Three lower bounds compared for a cosh-type well in two-dimensional hyperbolic space

(a) A particle in two-dimensional hyperbolic space of curvature −1 has H = −∇² + V with V = 2 cosh²r − 10 sech²r (ħ²/2m = 1), where r is the distance from a fixed point. E₀ is its lowest energy. Bound E₀ by a solvable potential, by a factorization and by Temple's inequality.
(b) As in (a), with V = 2 cosh²r − 16 sech²r.

Bounds are rounded outwards (lower ones down, upper ones up), and energy variances are rounded up. Gaps, percentages and ratios of misses come from the rounded numbers as printed.

(a) The ground state has no node, so work among radial states. Here ∇²ψ = ψ″ + ψ′ coth r, with weight sinh r. Put y = sech²r ∈ (0, 1], so that y′ = −2y tanh r, tanh²r = 1 − y and V = 2/y − 10y.

The Pöschl–Teller potential V₀ = −130y/9 has levels eₙ = 1/4 − (17/6 − 2n)² for n < 17/12, and a continuum from 1/4. Since
  y(V − V₀ − 160/27) = 2 − 160y/27 + 40y²/9 = (40/9)(y − 2/3)² + 2/81 ≥ 0
min–max gives E₀ ≥ −70/9 + 160/27 = −50/27.

For real W(r), integrating ‖ψ′ + Wψ‖² by parts gives H = A†A + U, with A = d/dr + W and U = V + div W − W², where div W = W′ + W coth r. As A†A ≥ 0, E₀ ≥ inf U, and a number lies under U if the difference can be written with no negative term. With W = (a + by) tanh r, U = 2/y + a − a² + (a² − 2ab + a − b − 10)y + (2ab − b² + 3b)y² + b²y³, and inf U is largest near a = 3.77 and b = −0.574. For W = (61/16 − 5y/8) tanh r,
  div W = 61/16 + 71y/16 − 15y²/8 and W² = 3721/256 − 4941y/256 + 165y²/32 − 25y³/64
  U = 2/y − 2745/256 + 3517y/256 − 225y²/32 + 25y³/64
  y(U + 13/8) = 2 − 2329y/256 + 3517y²/256 − 225y³/32 + 25y⁴/64 = (1 − y)[(y − 1/2)²(4 − 25y/64) + (9/4)(y − 2/3)²] ≥ 0
so E₀ ≥ −13/8 = −1.625.

Let E₁ be the next level in this sector. The Pöschl–Teller potential V₀ = −20y has levels eₙ = 1/4 − (7/2 − 2n)² for n < 7/4, and a continuum from 1/4. Since
  y(V − V₀ − 80/9) = 2 − 80y/9 + 10y² = 10(y − 4/9)² + 2/81 ≥ 0
min–max gives E₁ ≥ −2 + 80/9 = 62/9. If E₁ ≥ ρ, then (H − E₀)(H − ρ) ≥ 0, so a state of mean energy η < ρ and variance σ² gives Temple's bounds η − σ²/(ρ − η) ≤ E₀ ≤ η.

For ψ = φ = sech⁴r, (H + 12)ψ = (2/y + 10y)φ. Averaging over the normalized φ², ⟨yⁿ⁺¹⟩/⟨yⁿ⟩ = (2n + 7)/(2n + 9), so ⟨1/y²⟩ = 7/3, ⟨1/y⟩ = 7/5, ⟨y⟩ = 7/9 and ⟨y²⟩ = 7/11. Then
  (ψ, (H + 12)ψ) = ⟨2/y + 10y⟩ = 14/5 + 70/9 = 476/45
  ‖(H + 12)ψ‖² = ⟨4/y² + 40 + 100y²⟩ = 28/3 + 40 + 700/11 = 3728/33
so η = −12 + 476/45 = −64/45 and σ² = 3728/33 − (476/45)² < 1.09. Thus E₀ ≥ −64/45 − 1.09/(62/9 + 64/45) > −1.554.

So −1.554 ≤ E₀ ≤ −1.422, a gap of 2.0% of the zero-point energy (6.52). Numerically (uncertified) E₀ ≈ −1.4831. On the same scale the lower bounds −1.852, −1.625 and −1.554 miss it by 5.7%, 2.2% and 1.1%, and the upper by 0.94%. Here Temple's inequality comes 0.1419/0.0709 ≈ 2.0 times closer than the factorization.

(b) Put y = sech²r ∈ (0, 1], so that y′ = −2y tanh r, tanh²r = 1 − y and V = 2/y − 16y.

The Pöschl–Teller potential V₀ = −20y has levels eₙ = 1/4 − (7/2 − 2n)² for n < 7/4, and a continuum from 1/4. Since
  y(V − V₀ − 113/20) = 2 − 113y/20 + 4y² = 4(y − 113/160)² + 31/6400 ≥ 0
min–max gives E₀ ≥ −12 + 113/20 = −127/20.

With W = (a + by) tanh r, U = 2/y + a − a² + (a² − 2ab + a − b − 16)y + (2ab − b² + 3b)y² + b²y³, and inf U is largest near a = 4.34 and b = −0.438. For W = (22/5 − y/2) tanh r,
  div W = 22/5 + 49y/10 − 3y²/2 and W² = 484/25 − 594y/25 + 93y²/20 − y³/4
  U = 2/y − 374/25 + 633y/50 − 123y²/20 + y³/4
  y(U + 31/5) = 2 − 219y/25 + 633y²/50 − 123y³/20 + y⁴/4 = (1 − y)[(y − 2/3)²(47/30 − y/4) + 4(y − 57/100)² + 277/67500] ≥ 0
so E₀ ≥ −31/5 = −6.2.

The Pöschl–Teller potential V₀ = −30y has levels eₙ = 1/4 − (9/2 − 2n)² for n < 9/4, and a continuum from 1/4. Since
  y(V − V₀ − 21/2) = 2 − 21y/2 + 14y² = 14(y − 3/8)² + 1/32 ≥ 0
min–max gives E₁ ≥ −6 + 21/2 = 9/2.

For ψ = (1 − y/4)φ with φ = (sech r)^(9/2), (H + 6)ψ = (2/y − 41/4 + 259y/16 − 131y²/16)φ. Averaging over the normalized φ², ⟨yⁿ⁺¹⟩/⟨yⁿ⟩ = (n + 4)/(n + 5), so ⟨1/y²⟩ = 2, ⟨1/y⟩ = 4/3, ⟨y⟩ = 4/5, ⟨y²⟩ = 2/3, ⟨y³⟩ = 4/7 and ⟨y⁴⟩ = 1/2. Then
  ‖ψ‖² = ⟨1 − y/2 + y²/16⟩ = 1 − 2/5 + 1/24 = 77/120
  (ψ, (H + 6)ψ) = ⟨2/y − 43/4 + 75y/4 − 783y²/64 + 131y³/64⟩ = 8/3 − 43/4 + 15 − 261/32 + 131/112 = −47/672
  ‖(H + 6)ψ‖² = ⟨4/y² − 41/y + 2717/16 − 11667y/32 + 110049y²/256 − 33929y³/128 + 17161y⁴/256⟩ = 8 − 164/3 + 2717/16 − 11667/40 + 36683/128 − 4847/32 + 17161/512 = 811/7680
so η = −6 + (−47/672)/(77/120) = −13171/2156 and σ² = (811/7680)/(77/120) − (235/2156)² < 0.153. Thus E₀ ≥ −13171/2156 − 0.153/(9/2 + 13171/2156) > −6.1235.

So −6.1235 ≤ E₀ ≤ −6.1089, a gap of 0.19% of the zero-point energy (7.89). Numerically (uncertified) E₀ ≈ −6.11492. On the same scale the lower bounds −6.3500, −6.2000 and −6.1235 miss it by 3.0%, 1.1% and 0.11%, and the upper by 0.076%. Here Temple's inequality comes 0.08508/0.00858 ≈ 9.9 times closer than the factorization.